Two electrons in a prolate quantum dot

Two electrons in a trap with frequencies 1.2, 1.2 and 1 have the relative Hamiltonian H = p² + ¼[1.44(x² + y²) + z²] + λ/r on ℝ³, in oscillator units, with λ = 2. E₁ ≤ E₂ ≤ … are its triplet levels that are odd in z, with angular momentum 2 about that axis.

Bounds, including ρ, are rounded outwards (lower ones down, upper ones up). Gaps come from the printed numbers.

At λ = 0, the levels (i + ½) + 1.2(j + 1), with i odd and j = 2, 4, …, begin with 5.1 at (1, 2), 7.1 at (3, 2), 7.5 at (1, 4), 9.1 at (5, 2) and 9.5 at (3, 4). The tangent 2/r ≥ 3/2.93 − r²/2.93³ takes 0.15902 off each squared trap frequency, leaving modes 0.9170 and 1.1318. So E₁ ≥ 5.794 from 1.0239 + 1.5 × 0.9170 + 3 × 1.1318 and E₂ ≥ 7.628 from 1.0239 + 3.5 × 0.9170 + 3 × 1.1318.

Trial functions are rᵏ Y(l, m = 2) exp(−0.275r²), with θ the angle from the z axis and |l| ≤ k ≤ D. H sends rᵏ to [l(l + 1) − k(k + 1)]rᵏ⁻² + λrᵏ⁻¹ + (1.1k + 1.65)rᵏ + (0.0575 − 0.11 cos²θ)rᵏ⁺², and between l = 3, 5 and 7, cos²θ has diagonal 1/3, 17/39, 103/221 and couplings √(4/99) and √(96/1859).

Levels rise with λ, and if Eₙ₊₁ ≥ ρ, a state with mean η < ρ and variance σ² proves Eₙ ≥ η − σ²/(ρ − η). So start from E₅ ≥ 9.5, and raise λ while the Ritz value of E₄ (D = 28) stays under that.
λ | Ritz values just below η | η − σ²/(ρ − η) | from here on
1.2 | 5.56, 7.49, 7.92 | 9.4478 − (3.7×10⁻²²)/(9.5 − 9.4478) | E₄ ≥ 9.447

At λ = 2, take ρ = 9.447. On the lowest three Ritz vectors, each negative eigenvalue μ of H − ρ against (H − ρ)² gives one of Lehmann's lower bounds ρ + 1/μ, from E₃ down. E₁'s gap is relative to its Coulomb shift 0.758.
D | functions | E₃ | E₂ | E₁ | σ² for E₁ | gap | time
6 | 6 | [8.179, 8.205] | [7.728, 7.781] | [5.85767, 5.85801] | 0.0011 | 0.045% | 6 ms
8 | 12 | [8.19042, 8.19121] | [7.7395, 7.7416] | [5.8577257, 5.8577295] | 1.3×10⁻⁵ | 0.00050% | 10 ms
12 | 30 | [8.19096482, 8.19096496] | [7.74076138, 7.74076175] | [5.857727299, 5.857727300] | 5.8×10⁻¹⁰ | 1.3×10⁻⁷% | 20 ms
For E₁ alone, ρ = 7.628 would have served too. E₁'s trial state has weights 0.9891, 0.0109 in l = 3, 5, and under 0.0001 in each other l.